Raising a lower bound a few operators at a time: 10 electrons in 7 orbitals of dimethyl disulfide

Dimethyl disulfide (C₂H₆S₂, SMILES CSSC, with its heavy atoms numbered from the left). Bond lengths in Å: C1–S2 1.83; S2–S3 2.03. We keep 10 electrons in 7 localized RHF/6-31G orbitals, and freeze the other 40. Filled in the mean field: 1 = σ(S2–S3), 2 = σ(C1–S2), 3 = sp(S2), 4 = p(S2), 5 = p(S3). Empty: 6 = σ*(S2–S3), 7 = σ*(C1–S2).

Let a_p and b_p remove an up and a down electron from orbital p, and E_pq = a_p†a_q + b_p†b_q. Then H = Σ h_pq E_pq + ½ Σ (pq|rs) (E_pq E_rs − δ_qr E_ps) is defined by these rounded integrals, with h_pq = h_qp and (pq|rs) = (qp|rs) = (rs|pq). Any others are set to zero. That can drop small repulsion integrals, apart from their mean field, which we add to h. With that and the rounding, this H is only a model of the active space. Energies are in millihartree.
h11 = −4012, h22 = −3812, h33 = −3936, h44 = −3618, h55 = −2894, h66 = −3230, h77 = −3024, h12 = −152, h13 = −260, h14 = −4, h15 = 15, h16 = −329, h17 = 21, h23 = −234, h24 = 1, h25 = 59, h26 = −53, h27 = 444, h35 = −29, h36 = −130, h37 = 83, h45 = 1, h57 = −65, h67 = 7
(11|11) = 523, (11|22) = 331, (11|33) = 360, (11|44) = 370, (11|55) = 370, (11|66) = 437, (11|77) = 316, (22|22) = 578, (22|33) = 367, (22|44) = 386, (22|55) = 214, (22|66) = 316, (22|77) = 509, (33|33) = 576, (33|44) = 460, (33|55) = 215, (33|66) = 361, (33|77) = 369, (44|44) = 470, (44|55) = 227, (44|66) = 348, (44|77) = 363, (55|55) = 470, (55|66) = 348, (55|77) = 211, (66|66) = 407, (66|77) = 304, (77|77) = 496
(12|12) = 14, (13|13) = 28, (14|14) = 23, (15|15) = 23, (16|16) = 109, (17|17) = 13, (23|23) = 25, (24|24) = 26, (26|26) = 14, (27|27) = 129, (34|34) = 86, (36|36) = 47, (37|37) = 43, (46|46) = 17, (47|47) = 18, (56|56) = 17, (67|67) = 14
(11|12) = 19, (11|13) = 41, (11|25) = −12, (11|26) = 21, (11|27) = −66, (11|36) = 53, (11|67) = −8, (22|12) = 15, (22|15) = −14, (22|16) = 80, (22|17) = −24, (22|23) = 38, (22|25) = 9, (22|27) = 26, (22|36) = −10, (22|37) = −58, (22|57) = 26, (33|15) = 8, (33|16) = 108, (33|17) = 15, (33|26) = −17, (33|27) = −97, (33|36) = −22, (33|37) = 25, (33|57) = 14, (33|67) = 29, (44|12) = 12, (44|13) = 21, (44|16) = 89, (44|23) = 20, (44|27) = −80, (44|36) = 8, (44|37) = −10, (44|57) = 13, (55|13) = 10, (55|16) = −89, (55|26) = 15, (55|27) = −22, (55|36) = 38, (55|57) = −28, (55|67) = −9, (66|12) = 9, (66|13) = 20, (66|23) = 9, (66|25) = −8, (66|26) = 11, (66|27) = −61, (66|36) = 29, (77|13) = 8, (77|15) = −8, (77|16) = 72, (77|17) = −17, (77|23) = 18, (77|25) = 9, (77|27) = 45, (77|37) = −38, (77|57) = 26
(12|17) = −11, (12|26) = 12, (12|27) = −9, (12|67) = −11, (13|16) = 12, (13|23) = −9, (13|36) = 33, (13|37) = 13, (14|24) = 9, (14|34) = 21, (14|46) = 17, (15|37) = 8, (15|56) = −17, (16|23) = 8, (16|27) = −29, (16|36) = −9, (16|57) = 17, (17|26) = −10, (17|37) = 9, (17|67) = 11, (23|27) = −13, (23|36) = −13, (23|37) = −30, (24|34) = 23, (24|47) = −19, (25|27) = 12, (26|36) = 11, (26|67) = −12, (27|37) = −12, (34|46) = 12, (34|47) = −16, (36|37) = 18

E₀ is the lowest energy of this finite-basis H for 10 electrons with total spin 0. ⟨H⟩ is linear in the moments γ_pq = ⟨E_pq⟩ and Γ(pq|rs) = ⟨E_pq E_rs⟩ − δ_qr γ_ps, the spin-free one- and two-electron reduced density matrices (RDMs). As H is real, we can take the state to be real, with γ_pq = γ_qp and Γ(pq|rs) = Γ(rs|pq) = Γ(qp|sr). Minimizing ⟨H⟩ over all values of the moments that meet a chosen set of necessary conditions is a semidefinite program, and gives a lower bound (the variational 2-RDM method, or bootstrap).

Our operators are the excitations E_pq, the triplet excitations M_pq = √6 b_p†a_q, the singlet pairs S_pq = b_q a_p + b_p a_q, the triplet pairs T_pq = √6 a_q a_p, the hole pairs S† and T†, and c_p = √2 a_p and c†. The square roots only clear fractions. Averaging a state over all directions of its spin leaves γ and Γ unchanged, so we always do so, for trial states too. Then γ and Γ determine the averages of our operators' products. Normal ordering gives
⟨E_pq†E_rs⟩ = δ_pr γ_qs + Γ(qp|rs)
⟨M_pq†M_rs⟩ = 3δ_pr γ_qs − Γ(qp|rs) − 2Γ(qs|rp)
⟨S_pq†S_rs⟩ = Γ(pr|qs) + Γ(ps|qr)
⟨T_pq†T_rs⟩ = Γ(pr|qs) − Γ(ps|qr)
For holes, add 2δ_pq w_rs + 2δ_rs w_pq − δ_ps w_rq − δ_rq w_ps to each Γ(pq|rs), where w = δ − γ.

The N-representability conditions that we impose are:
- Sum rules, two for the number of electrons and one for the total spin: Σ γ_pp = 10, Σ_r Γ(pq|rr) = 9γ_pq and Σ_r Γ(pr|rq) = −3γ_pq.
- Box bounds: 0 ≤ γ_pp ≤ 2, 0 ≤ Γ(pp|qq) ≤ 4, and any other γ is within ±1 and Γ within ±2.
- ⟨A†A⟩ ≥ 0 for each single operator A above.
- The square O†O has ⟨O†O⟩ ≥ 0 for every real combination O of the operators in a chosen basis, so that their moment matrix ⟨A†B⟩ is positive semidefinite. It has a block for each type of operator, and the constant 1 counts as type E. Complete blocks give the P (S, T), Q (S†, T†) and G (E, M) conditions.

This H is small enough to diagonalize, so we do that first. To make a trial state, we take the main kets of the exact lowest state, and optimize and round their amplitudes. This trial state, which we don't normalize, gives an upper bound. In its kets, pq creates the singlet pair a_p†b_q† + a_q†b_p†, and pp creates a_p†b_p†.
ψ = 500|11 22 33 44 55⟩ − 51|11 33 44 55 77⟩ − 47|22 33 44 55 66⟩ − 17|11 22 44 55 66⟩ − 13|11 22 44 55 77⟩ − 13|11 23 44 55 77⟩ − 13|13 22 44 55 66⟩ − 10|11 22 33 44 66⟩ − 9|11 22 33 55 66⟩ − 7|11 22 33 55 77⟩ − 7|11 22 44 55 67⟩ − 6|12 33 44 55 67⟩ − 6|16 22 33 44 57⟩ + 5|33 44 55 66 77⟩ − 4|11 22 37 44 55⟩ + 4|16 27 33 44 55⟩ + 3|11 25 33 44 77⟩ + 3|11 26 33 44 55⟩ − 3|11 33 44 55 66⟩ + 2|11 22 33 44 57⟩ + 2|11 23 44 55 66⟩ + 2|11 27 33 44 55⟩ + 2|11 44 55 66 77⟩ − 2|12 33 44 55 66⟩ − 2|12 33 44 55 77⟩ + 2|13 22 44 55 77⟩ − 2|16 22 33 44 55⟩ − 2|22 33 44 55 77⟩ + |13 44 55 66 77⟩ + |23 44 55 66 77⟩
Its energy is U ≈ −21208.481, and its correlation energy, counted from its first ket, is 31. The orbitals hold 1.98, 1.98, 1.99, 2.00, 2.00, 0.03 and 0.03 electrons, each rounded separately. By the gap we mean U minus the lower bound, and by a gain or loss a rise or fall of the lower bound. We also solve with complete blocks beforehand, and use that bound and E₀ to judge our progress and decide when to stop.

We start with the operators that come nearest to annihilating ψ, those whose ⟨A†A⟩ in ψ is under 0.5 times its average over all states with this number and spin:
Block E: all but the constant, E11, E22, E33, E44, E55, E61, E62, E63, E64, E65, E71, E72, E73, E74 and E75
Block M: all but M61, M62, M63, M64, M65, M71, M72, M73, M74 and M75
Block S: S16, S17, S26, S27, S36, S37, S46, S47, S56, S57, S66, S67, S77
Block S†: all but S66†, S67† and S77†
Block T: T16, T17, T26, T27, T36, T37, T46, T47, T56, T57, T67
Block T†: all but T67†
Block c: c6, c7
Block c†: all but c6† and c7†
The bound is then −22469.

At each step we look for single operators or small groups that would rule out the current minimizer, and shortlist them, mainly by cheap estimates that use ψ. We try each candidate by solving again, and keep the one that raises the bound most per operator. Those that we show or work through are picked afterwards: the winner, and a sample that favours large gains and violations. Choices are made before rounding, and ties or very near ties are broken arbitrarily. Gains, losses and computed bounds follow from the rounded gaps, so a very small gain or loss shows as zero. Moments, matrix entries, weights and other diagnostics are each rounded from unrounded values, so they can disagree in the last digits, or show as zero when small. Numbers are computed in floating point unless they are called proved. Proved bounds are rounded outwards, and the windows between them come from the printed numbers, as do percentages. By the minimizer we mean the optimal moments, taken near their analytic centre if they aren't unique.

The dual solution is a certificate: it writes ⟨H⟩ as the bound plus nonnegative terms, such as weighted squares. A term's slack is its value in ψ, so the slacks add up to the gap and show where the bound, or ψ, falls short. In a tight certificate, an operator's square can therefore have a large weight only if the operator nearly annihilates ψ. A certificate's split into squares isn't unique, so squares that we quote in different places can come from different splits. In tables, O combines the new operators, and perhaps some already in the basis, so that its square has a negative average at the minimizer.

Step 1. The gap is 1261. We try 27 candidates, and show 6.
Terms with most slack, taking at most one from each block: 129(2 + Γ(27|27)) has 232; 109(2 + Γ(16|16)) has 198.
The off-diagonal moments that lower the minimizer's energy most, relative to ψ, are Γ(16|33) = −2 (−0.01 in ψ; coefficient 216 in ⟨H⟩, counting every term with this moment), Γ(16|44) = −2 (−0.01 in ψ; coefficient 178 in ⟨H⟩) and Γ(16|22) = −2 (−0.01 in ψ; coefficient 160 in ⟨H⟩).
add | O | ⟨O†O⟩ | in ψ | gain
E61 | E16 − E27 + E61 | −6.0 | 1.6 | 427
M61 | M27 + M36 + M61 | −18 | 5.5 | 315
M62 | M17 − M36 + M62 | −18 | 5.6 | 217
M73 | M17 + M36 − M73 | −18 | 5.7 | 249
S66† | S11† − S13† + S66† | −12 | 3.1 | 486
S77† | S11† + S13† + S77† | −12 | 3.9 | 478
We keep S66†, which puts a singlet pair into σ*(S2–S3). To see why S11† and S66† go together, note that S11†|22 33 44 55 66⟩ = S66†|11 22 33 44 55⟩. These kets have amplitudes −47 and 500 in ψ, so they cancel in S11† + 0.094 S66†. Its square averages to 0.00011 in ψ, against 0.035 for S11† alone. The new certificate has S66† in the square of S11† + 0.43 S33† + 0.2 S23† + 0.13 S66† + …, with weight 207, and its cross terms with S66† supply all of the coefficient 109 of Γ(16|16) in ⟨H⟩.

Step 2. The gap is 775. We try 29 candidates, and show 11.
Slack in each block or other part of the certificate, leaving out any that rounds to zero: box bounds 756, E 3, M 7, S 3, S† 5, T† 1.
Terms with most slack: 129(2 + Γ(27|27)) has 232; 58(2 − Γ(16|27)) has 113.
(a) The minimizer has Γ(27|27) = −2 (−0.20 in ψ; coefficient 129 in ⟨H⟩), Γ(22|22) = 2.00 and Γ(77|77) = 0.00. For O = S77 + 0.6 S22,
⟨O†O⟩ = 2Γ(77|77) + 0.72Γ(22|22) + 2.4Γ(27|27) = 0.00 + 1.44 − 4.80 = −3.36, against 1.0 in ψ.
Adding S22 would constrain Γ(27|27), whose box-bound term has slack 232. It gains 229.
(b) The minimizer has Γ(17|37) = −2 (−0.01 in ψ; coefficient 18 in ⟨H⟩) and Γ(47|47) = −2 (−0.03 in ψ; coefficient 18 in ⟨H⟩). For A = S13†, B = S44† and C = S77†,
⟨A†A⟩ = 2 − γ11 − γ33 + Γ(11|33) + Γ(13|31) = 0.00
⟨A†B⟩ = 2Γ(14|34) = 0.00, ⟨B†B⟩ = 4 − 4γ44 + 2Γ(44|44) = 0.00
⟨A†C⟩ = 2Γ(17|37) = −4, ⟨B†C⟩ = 2Γ(47|47) = −4, ⟨C†C⟩ = 4 − 4γ77 + 2Γ(77|77) = 3.97
So O = A + B + C has ⟨O†O⟩ = −12, against 3.8 in ψ.
Adding S77† would constrain Γ(27|27), Γ(37|37), Γ(27|37), Γ(17|37) and 2 more, whose box-bound terms have slack 232 + 84 + 47 + 36 + 61 = 460. It gains 473.
(c) The minimizer has Γ(17|37) = −2 (−0.01 in ψ; coefficient 18 in ⟨H⟩) and Γ(17|17) = −2 (−0.01 in ψ; coefficient 13 in ⟨H⟩). For A = M17, B = M37 and C = M71,
⟨A†A⟩ = 3γ77 − 2Γ(11|77) − Γ(17|71) = 0.01
⟨A†B⟩ = −2Γ(13|77) − Γ(17|73) = −0.01, ⟨B†B⟩ = 3γ77 − 2Γ(33|77) − Γ(37|73) = 0.01
⟨A†C⟩ = −3Γ(17|17) = 6, ⟨B†C⟩ = −3Γ(17|37) = 6, ⟨C†C⟩ = 3γ11 − 2Γ(11|77) − Γ(17|71) = 5.92
So O = A + B − C has ⟨O†O⟩ = −18, against 5.8 in ψ.
Adding M71 would constrain Γ(16|27), Γ(16|57), Γ(17|26), Γ(17|37) and 4 more, whose box-bound terms have slack 113 + 66 + 40 + 36 + 32 = 287. It gains 225.
Gains from other candidates: E72 → 388; E73 → 237; M62 → 124; M72 → 346; M73 → 240; M75 → 6; S44 → 35; c3 and c5 → 4.
We keep S77†, which puts a singlet pair into σ*(C1–S2). Note that S22†|11 33 44 55 77⟩ = S77†|11 22 33 44 55⟩. These kets have amplitudes −51 and 500 in ψ, so they cancel in S22† + 0.1 S77†. Its square averages to 0.00020 in ψ, against 0.041 for S22† alone. The new certificate has S77† in the square of S22† + 0.33 S33† − 0.19 S23† + 0.16 S77† + …, with weight 203, and its cross terms with S77† supply all of the coefficient 129 of Γ(27|27) in ⟨H⟩.

Step 3. The gap is 302. We try 24 candidates, and show 10.
Terms with most slack: 58(2 − Γ(16|27)) has 113; 36(2 + Γ(36|37)) has 71.
(a) The minimizer has Γ(17|26) = 2 (0.01 in ψ; coefficient −20 in ⟨H⟩) and Γ(16|27) = 2 (0.06 in ψ; coefficient −58 in ⟨H⟩). For A = S12† and B = S67†,
⟨A†A⟩ = 2 − γ11 − γ22 + Γ(11|22) + Γ(12|21) = 0.01
⟨A†B⟩ = Γ(16|27) + Γ(17|26) = 4, ⟨B†B⟩ = 2 − γ66 − γ77 + Γ(66|77) + Γ(67|76) = 1.96
So O = A − 0.8B has ⟨O†O⟩ = −5.1, against 1.1 in ψ.
Adding S67† would constrain Γ(16|27), Γ(36|37), Γ(16|57) and Γ(17|26), whose box-bound terms have slack 113 + 71 + 66 + 40 = 290. It gains 151.
(b) The minimizer has Γ(16|57) = −2 (−0.05 in ψ; coefficient 34 in ⟨H⟩), γ11 = 1.97, γ77 = 0.04, Γ(16|61) = −0.02 and Γ(57|75) = −0.03. For O = E57 + 0.6 E61,
⟨O†O⟩ = [γ77 + Γ(57|75)] + 0.36[γ11 + Γ(16|61)] + 1.2Γ(16|57) = 0.01 + 0.70 − 2.40 = −1.69, against 0.66 in ψ.
Adding E61 would constrain Γ(16|27) and Γ(16|57), whose box-bound terms have slack 113 + 66 = 179. It gains 170.
Gains from other candidates: E62 → 37; E72 → 105; E75 → 62; M62 → 119; M71 → 148; M72 → 57; S12 → 74; S15 → 0.
We keep E61, which moves an electron from σ(S2–S3) to σ*(S2–S3).

Step 4. The gap is 131.5. We try 24 candidates, and show 8.
Slack by part: box bounds 111, E 11, M 3, S 1, S† 5, T† 1.
Terms with most slack: 36(2 + Γ(36|37)) has 71; 20(2 − Γ(17|26)) has 40.
(a) The minimizer has Γ(36|37) = −2 (−0.03 in ψ; coefficient 36 in ⟨H⟩), γ33 = 1.99, γ66 = 0.05, γ77 = 0.06, Γ(33|33) = 1.98, Γ(66|77) = 0.06 and Γ(67|76) = 0.00. For O = S33† + 0.8 S67†,
⟨O†O⟩ = [4 − 4γ33 + 2Γ(33|33)] + 0.64[2 − γ66 − γ77 + Γ(66|77) + Γ(67|76)] + 3.2Γ(36|37) = 0.00 + 1.25 − 6.40 = −5.15, against 1.2 in ψ.
Adding S67† would constrain Γ(36|37) and Γ(17|26), whose box-bound terms have slack 71 + 40 = 111. It gains 115.8.
(b) The minimizer has Γ(33|66) = 0.08, Γ(33|77) = 0.11, Γ(36|63) = −0.04 and Γ(37|73) = −0.05. For O = M36 − 0.6 M73,
⟨O†O⟩ = [3γ66 − 2Γ(33|66) − Γ(36|63)] + 0.36[3γ33 − 2Γ(33|77) − Γ(37|73)] + 3.6Γ(36|37) = 0.03 + 2.09 − 7.20 = −5.08, against 2.0 in ψ.
Adding M73 would constrain Γ(36|37), whose box-bound term has slack 71. It gains 67.7.
Gains from other candidates: E63 → 68.7; E72 → 9.0; M62 → 38.7; M63 → 68.8; S33 → 63.6; T67† → 25.8.
We keep S67†, which puts a singlet pair into σ*(S2–S3) and σ*(C1–S2). The new certificate has S67† in the square of S12† − 0.9 S33† − 0.22 S17† − 0.09 S67† + …, with weight 112, and its cross terms with S67† supply all of the coefficient 36 of Γ(36|37) in ⟨H⟩.

Step 5. The gap is 15.74. We try 25 candidates, and show 10.
Slack by part: E 7.5, M 2.3, S 0.8, S† 4.0, T† 1.1.
(a) The minimizer has Γ(27|27) = −0.28 (−0.20 in ψ; coefficient 129 in ⟨H⟩), Γ(22|22) = 1.95 and Γ(77|77) = 0.021. For O = S77 + 0.1 S22,
⟨O†O⟩ = 2Γ(77|77) + 0.02Γ(22|22) + 0.4Γ(27|27) = 0.042 + 0.039 − 0.112 = −0.031, against 0.0094 in ψ.
Adding S22 gains 2.98.
(b) The minimizer has Γ(44|77) = 0.11 (0.05 in ψ). For A = M47 and B = M74,
⟨A†A⟩ = 3γ77 − 2Γ(44|77) − Γ(47|74) = 0.0017
⟨A†B⟩ = −3Γ(47|47) = 0.127, ⟨B†B⟩ = 3γ44 − 2Γ(44|77) − Γ(47|74) = 5.84
So O = A − 0.02B has ⟨O†O⟩ = −0.0010, against 0.00024 in ψ.
Adding M74 gains 0.03.
(c) The minimizer has Γ(16|27) = 0.25 (0.06 in ψ; coefficient −58 in ⟨H⟩). For A = E16, B = E27, C = E72 and D = E61,
⟨A†A⟩ = γ66 + Γ(16|61) = 0.025
⟨A†B⟩ = Γ(16|72) = −0.026, ⟨B†B⟩ = γ77 + Γ(27|72) = 0.043
⟨A†C⟩ = Γ(16|27) = 0.25, ⟨B†C⟩ = Γ(27|27) = −0.28, ⟨C†C⟩ = γ22 + Γ(27|72) = 1.94
⟨A†D⟩ = Γ(16|16) = −0.20, ⟨B†D⟩ = Γ(16|27) = 0.25, ⟨C†D⟩ = Γ(16|72) = −0.03, ⟨D†D⟩ = γ11 + Γ(16|61) = 1.95
So O = A − B − 0.3C + 0.2D has ⟨O†O⟩ = −0.12, against 0.074 in ψ.
Adding E72 gains 5.09.
Gains from other candidates: E62 → 0.31; E63 → 0.29; E71 → 0.82; M61 → 0.86; M62 → 0.07; S23 → 0.14; T67† → 1.37.
We keep E72, which moves an electron from σ(C1–S2) to σ*(C1–S2). Note that E27|11 33 44 55 77⟩ = E72|11 22 33 44 55⟩. These kets have amplitudes −51 and 500 in ψ, so they cancel in E27 + 0.1 E72. Its square averages to 0.0031 in ψ, against 0.024 for E27 alone. The new certificate has E72 in the square of E27 − 0.33 E57 − 0.33 E16 + 0.14 E72 + …, with weight 133, and its cross terms with E72 supply 37 of the coefficient 129 of Γ(27|27) in ⟨H⟩.

Step 6. The gap is 10.65. We try 25 candidates, and show 11.
Terms with most slack: the square of E16 + 0.68 E57 + 0.36 E77 − 0.35 E32 + … with weight 102 has 2.2; the square of S33† + 0.84 S22† + 0.46 S11† − 0.44 S12† + … with weight 77 has 1.2.
(a) The minimizer has Γ(16|57) = −0.25 (−0.05 in ψ; coefficient 34 in ⟨H⟩), Γ(16|61) = −0.021 (−0.005 in ψ; coefficient 109 in ⟨H⟩), γ11 = 1.97, γ55 = 1.98, γ66 = 0.048, Γ(16|16) = −0.20, Γ(16|75) = 0.02 and Γ(57|75) = −0.01. For O = E16 + 0.1 E61 + 0.1 E75,
⟨O†O⟩ = [γ66 + Γ(16|61)] + 0.01[γ11 + Γ(16|61)] + 0.01[γ55 + Γ(57|75)] + 0.2Γ(16|16) + 0.2Γ(16|57) + 0.02Γ(16|75) = 0.027 + 0.019 + 0.020 − 0.040 − 0.050 + 0.000 = −0.024, against 0.015 in ψ.
Adding E75 gains 2.51.
(b) The minimizer has Γ(17|56) = 0.28 (0.02 in ψ; coefficient 0 in ⟨H⟩) and Γ(11|55) = 3.91 (3.96 in ψ). For A = T15† and B = T67†,
⟨A†A⟩ = 6 − 3γ11 − 3γ55 + Γ(11|55) − Γ(15|51) = 0.008
⟨A†B⟩ = Γ(16|57) − Γ(17|56) = −0.54, ⟨B†B⟩ = 6 − 3γ66 − 3γ77 + Γ(66|77) − Γ(67|76) = 5.78
So O = A + 0.1B has ⟨O†O⟩ = −0.042, against 0.045 in ψ.
Adding T67† gains 2.27.
(c) The minimizer has Γ(77|77) = 0.012 (0.025 in ψ), Γ(27|27) = −0.24 (−0.20 in ψ; coefficient 129 in ⟨H⟩) and Γ(22|22) = 1.96. For O = S77 + 0.1 S22,
⟨O†O⟩ = 2Γ(77|77) + 0.02Γ(22|22) + 0.4Γ(27|27) = 0.024 + 0.039 − 0.096 = −0.033, against 0.0094 in ψ.
Adding S22 gains 1.79.
Gains from other candidates: the constant → 0.27; E22 → 0.35; M61 → 0.71; M73 → 0.15; M75 → 0.04; S23 → 0.05; S33 → 0.03; T15 → 0.01.
We keep E75, which moves an electron from p(S3) to σ*(C1–S2).

Step 7. The gap is 8.14. We try 29 candidates, and show 12.
(a) The minimizer has Γ(77|77) = 0.015 (0.025 in ψ), Γ(27|27) = −0.239 (−0.20 in ψ; coefficient 129 in ⟨H⟩) and Γ(22|22) = 1.96. For O = S77 + 0.1 S22,
⟨O†O⟩ = 2Γ(77|77) + 0.02Γ(22|22) + 0.4Γ(27|27) = 0.030 + 0.039 − 0.096 = −0.027, against 0.0094 in ψ.
Adding S22 gains 1.54.
(b) The minimizer has Γ(44|77) = 0.075 (0.054 in ψ). For A = M47 and B = M74,
⟨A†A⟩ = 3γ77 − 2Γ(44|77) − Γ(47|74) = 0.0017
⟨A†B⟩ = −3Γ(47|47) = 0.126, ⟨B†B⟩ = 3γ44 − 2Γ(44|77) − Γ(47|74) = 5.88
So O = A − 0.02B has ⟨O†O⟩ = −0.0010, against 0.00024 in ψ.
Adding M74 gains 0.04.
(c) The minimizer has Γ(27|27) = −0.24 (−0.20 in ψ; coefficient 129 in ⟨H⟩) and Γ(33|77) = 0.065 (0.049 in ψ). For A = M27, B = M37, C = M72 and D = M73,
⟨A†A⟩ = 3γ77 − 2Γ(22|77) − Γ(27|72) = 0.092
⟨A†B⟩ = −2Γ(23|77) − Γ(27|73) = −0.0159, ⟨B†B⟩ = 3γ77 − 2Γ(33|77) − Γ(37|73) = 0.016
⟨A†C⟩ = −3Γ(27|27) = 0.718, ⟨B†C⟩ = −3Γ(27|37) = −0.166, ⟨C†C⟩ = 3γ22 − 2Γ(22|77) − Γ(27|72) = 5.88
⟨A†D⟩ = −3Γ(27|37) = −0.17, ⟨B†D⟩ = −3Γ(37|37) = 0.22, ⟨C†D⟩ = 3γ23 − 2Γ(23|77) − Γ(27|73) = 0.01, ⟨D†D⟩ = 3γ33 − 2Γ(33|77) − Γ(37|73) = 5.87
So O = A − 0.9B − 0.15C + 0.06D has ⟨O†O⟩ = −0.018, against 0.0070 in ψ.
Adding M72 and M73 gains 0.76, and separately they gain 0.20 and 0.22.
Gains from other candidates: E11 and E22 → 2.45; E44 → 0.16; E55 → 0.15; E62 → 0.20; E71 → 0.25; E73 → 0.41; M61 and M72 → 0.66; M61, M72 and M73 → 1.33; T67† → 0.59.
We keep S22, which takes a singlet pair from σ(C1–S2). Note that S77|11 33 44 55 77⟩ = S22|11 22 33 44 55⟩. These kets have amplitudes −51 and 500 in ψ, so they cancel in S77 + 0.1 S22. Its square averages to 0.0094 in ψ, against 0.050 for S77 alone. The new certificate has S22 in the square of S77 + 0.81 S27 − 0.28 S37 + 0.11 S22 + …, with weight 52, and its cross terms with S22 supply 23 of the coefficient 129 of Γ(27|27) in ⟨H⟩.

Step 8. The gap is 6.60. We try 30 candidates, and show 12.
Slack by part: E 2.1, M 1.0, S 0.7, S† 2.0, T† 0.8.
Terms with most slack: the square of E16 + 0.36 E31 − 0.27 E66 − 0.21 E32 + … with weight 173 has 1.2; the square of S12† − 0.74 S33† + 0.47 S26† − 0.4 S22† + … with weight 56 has 0.7; the square of S77 + 0.82 S27 − 0.29 S37 + 0.16 S57 + … with weight 52 has 0.6.
(a) The minimizer has γ16 = −0.032 (−0.007 in ψ; coefficient −658 in ⟨H⟩). For A = T15†, B = T56† and C = T67†,
⟨A†A⟩ = 6 − 3γ11 − 3γ55 + Γ(11|55) − Γ(15|51) = 0.003
⟨A†B⟩ = 3γ16 + Γ(15|56) − Γ(16|55) = −0.004, ⟨B†B⟩ = 6 − 3γ55 − 3γ66 + Γ(55|66) − Γ(56|65) = 0.005
⟨A†C⟩ = Γ(16|57) − Γ(17|56) = −0.22, ⟨B†C⟩ = 3γ57 + Γ(56|67) − Γ(57|66) = −0.14, ⟨C†C⟩ = 6 − 3γ66 − 3γ77 + Γ(66|77) − Γ(67|76) = 5.83
So O = A + 0.7B + 0.05C has ⟨O†O⟩ = −0.017, against 0.010 in ψ.
Adding T67† gains 0.68.
(b) The minimizer has Γ(11|66) = 0.028 (0.013 in ψ) and Γ(17|76) = −0.014 (0.000 in ψ; coefficient 22 in ⟨H⟩). For A = M16, B = M57, C = M77 and D = M61,
⟨A†A⟩ = 3γ66 − 2Γ(11|66) − Γ(16|61) = 0.067
⟨A†B⟩ = −2Γ(15|76) − Γ(16|75) = −0.002, ⟨B†B⟩ = 3γ77 − 2Γ(55|77) − Γ(57|75) = 0.009
⟨A†C⟩ = −Γ(16|77) − 2Γ(17|76) = 0.022, ⟨B†C⟩ = −3Γ(57|77) = 0.003, ⟨C†C⟩ = 3γ77 − 3Γ(77|77) = 0.027
⟨A†D⟩ = −3Γ(16|16) = 0.604, ⟨B†D⟩ = −Γ(16|57) − 2Γ(17|56) = −0.15, ⟨C†D⟩ = −Γ(16|77) − 2Γ(17|76) = 0.02, ⟨D†D⟩ = 3γ11 − 2Γ(11|66) − Γ(16|61) = 5.88
So O = A − 0.6B − 0.5C − 0.1D has ⟨O†O⟩ = −0.019, against 0.0079 in ψ.
Adding M61 gains 0.31.
Gains from other candidates: E11 → 0.21; E11 and E22 → 1.23; E11, E22 and E63 → 1.68; E55 → 0.19; E63 → 0.39; E65 → 0.10; M61 and M72 → 0.75; M63 → 0.07; S11 → 0.15; S33 → 0.24.
We keep T67†, which puts a triplet pair into σ*(S2–S3) and σ*(C1–S2). Note that T15†|16 22 33 44 57⟩ = T67†|11 22 33 44 55⟩. These kets have amplitudes −6 and 500 in ψ, so they cancel in T15† + 0.012 T67†. Its square averages to 0.0000003 in ψ, against 0.00084 for T15† alone.

Step 9. The gap is 5.92. We try 30 candidates, and show 9.
add | O | ⟨O†O⟩ | in ψ | gain
E11, E22 | E16 − 0.7 E66 − 0.6 E11 + 0.6 E22 + 0.6 E77 + 0.1 E61 | −0.012 | 0.011 | 0.98
E11, E22, E63 | E36 + 0.8 E66 − 0.7 E77 + 0.6 E11 − 0.6 E22 + 0.05 E63 | −0.011 | 0.013 | 1.38
E63 | E16 + 0.1 E61 − 0.1 E66 + 0.04 E75 − 0.03 E63 − 0.03 E72 | −0.00089 | 0.0014 | 0.40
M61 | M16 − 0.6 M77 − 0.1 M61 | −0.012 | 0.0080 | 0.21
M61, M63, M72 | M16 − 0.9 M27 − 0.14 M61 + 0.1 M72 + 0.04 M63 | −0.076 | 0.013 | 1.03
M61, M72 | M16 − M27 − 0.14 M61 + 0.1 M72 | −0.069 | 0.017 | 0.60
M72 | M27 + 0.7 M66 − 0.4 M36 − 0.3 M37 − 0.12 M72 | −0.0029 | 0.015 | 0.03
S23 | S77 + 0.5 S27 + 0.1 S22 − 0.06 S23 | −0.0024 | 0.0056 | 0.25
S33 | S77 + 0.5 S66 − 0.4 S16 + 0.1 S22 + 0.06 S33 | −0.0057 | 0.021 | 0.23
We keep E11 and E22. The sum E11 + E66 counts the electrons in σ(S2–S3) and σ*(S2–S3) together, and that number fluctuates much less than its parts: its variance is 0.010 in ψ, against 0.038 for E11 alone. The new certificate has E11 in the square of E16 + 0.59 E22 − 0.59 E11 − 0.51 E66 + …, with weight 65.

Step 10. The gap is 4.94. We try 29 candidates, and show 7.
Slack by part: E 1.45, M 0.99, S 0.34, S† 1.38, T† 0.78.
Terms with most slack: the square of E16 + 0.35 E22 − 0.35 E11 − 0.34 E66 + … with weight 147 has 0.6; the square of S33† + 0.56 S22† + 0.56 S11† + 0.49 S44† + … with weight 114 has 0.5.
add | O | ⟨O†O⟩ | in ψ | gain
E63 | E27 − 0.8 E16 + 0.7 E36 − 0.14 E61 + 0.14 E72 + 0.07 E63 | −0.0044 | 0.0040 | 0.40
E73 | E27 − 0.5 E37 − 0.4 E16 + 0.13 E72 − 0.07 E61 − 0.05 E73 | −0.0025 | 0.0010 | 0.40
M61, M63, M72 | M16 − 0.9 M27 − 0.14 M61 + 0.1 M72 + 0.04 M63 | −0.091 | 0.013 | 0.91
M61, M72 | M16 − M27 + 0.2 M72 − 0.14 M61 | −0.090 | 0.060 | 0.65
M61, M72, M73 | M16 − M27 + 0.2 M72 − 0.1 M61 − 0.04 M73 | −0.086 | 0.050 | 1.03
M72 | M27 − 0.6 M56 − 0.3 M16 − 0.13 M72 | −0.012 | 0.019 | 0.19
S23 | S77 + 0.6 S27 − 0.2 S37 + 0.1 S22 − 0.05 S23 | −0.0035 | 0.0051 | 0.15
We keep E63, which moves an electron from sp(S2) to σ*(S2–S3).

Step 11. The gap is 4.54. We try 29 candidates, and show 6.
add | O | ⟨O†O⟩ | in ψ | gain
E73 | E27 − 0.7 E37 − 0.4 E16 + 0.14 E72 − 0.08 E61 − 0.06 E73 | −0.0036 | 0.0020 | 0.44
M61, M63, M72 | M16 − 0.9 M27 − 0.14 M61 + 0.1 M72 + 0.03 M63 | −0.10 | 0.011 | 1.00
M61, M72 | M16 − M27 − 0.14 M61 + 0.1 M72 | −0.095 | 0.017 | 0.82
M61, M72, M73 | M16 − M27 + 0.2 M72 − 0.15 M61 − 0.04 M73 | −0.11 | 0.062 | 1.14
S11, S33 | S66 + S77 + 0.1 S11 + 0.1 S22 + 0.1 S33 | −0.037 | 0.022 | 0.28
S11, S33, S44 | S66 + S77 + 0.1 S11 + 0.1 S22 + 0.1 S33 + 0.05 S44 | −0.046 | 0.019 | 0.39
We keep E73, which moves an electron from sp(S2) to σ*(C1–S2).

Steps 12 to 14, showing only what we keep:
step | gap | add | O | ⟨O†O⟩ | in ψ | gain
12 | 4.10 | M61, M72 | M16 − M27 + 0.2 M72 − 0.1 M61 | −0.10 | 0.053 | 0.90
13 | 3.20 | E33 | (no short one found with round coefficients and a sizeable violation) | – | – | 0.20
14 | 3.00 | M73 | M27 − 0.5 M37 − 0.12 M72 + 0.04 M73 + 0.02 M61 | −0.0042 | 0.0015 | 0.17

With 16 operators added, the bound is −21211.309 and the gap is 2.828. We stop here to keep the program small.

Gains from completing one block: E → 0.439; M → 0.342; S → 0.594; T → 0.000.
Completing every block, which gives all of P, Q and G, would leave a gap of 1.700. Adding the T1 and T2 conditions as well, ⟨O†O + OO†⟩ ≥ 0 for every cubic O, would leave 0.242.

To see which of the first 13 choices still matter, we take each out of the final basis in turn:
operators | gain when added | loss if removed now
S66† | 486 | 73.7
S77† | 473 | 64.3
E61 | 170 | 7.70
S67† | 115.8 | 1.11
E72 | 5.09 | 6.37
E75 | 2.51 | 1.02
S22 | 1.54 | 0.047
T67† | 0.68 | 0.30
E11, E22 | 0.98 | 1.32
E63 | 0.40 | 0.52
E73 | 0.44 | 0.39
M61, M72 | 0.90 | 1.09
E33 | 0.20 | 0.18

The sum-of-squares certificate for the conditions that we chose, rounded to rational numbers and verified in exact arithmetic, proves E₀ ≥ −21211.310. These are some of its main squares:
weight | operator | slack
259 | E16 + 0.19 E57 − 0.19 E11 − 0.16 E27 + … | 0.18
246 | E27 + 0.24 E77 + 0.22 E22 − 0.12 E66 + … | 0.16
177 | S33† + 0.31 S23† − 0.22 S12† + 0.19 S11† + … | 0.19
58 | M27 − 0.4 M77 − 0.34 M55 − 0.24 M22 + … | 0.09
34 | M16 − 0.29 M31 + 0.28 M36 + 0.26 M32 + … | 0.14
32 | E32 + 0.93 E12 + 0.83 E22 + 0.67 E77 + … | 0.32
Since E16 puts an electron into the nearly full σ(S2–S3), it nearly annihilates ψ, and its square averages to only 0.021 there.

With the trial state, we have proved −21211.310 ≤ E₀ ≤ −21208.481, a window of 2.829, or 9.1% of ψ's correlation energy. Our earlier diagonalization gave E₀ ≈ −21208.710, so the lower bound is off by 2.600 and the upper by 0.229.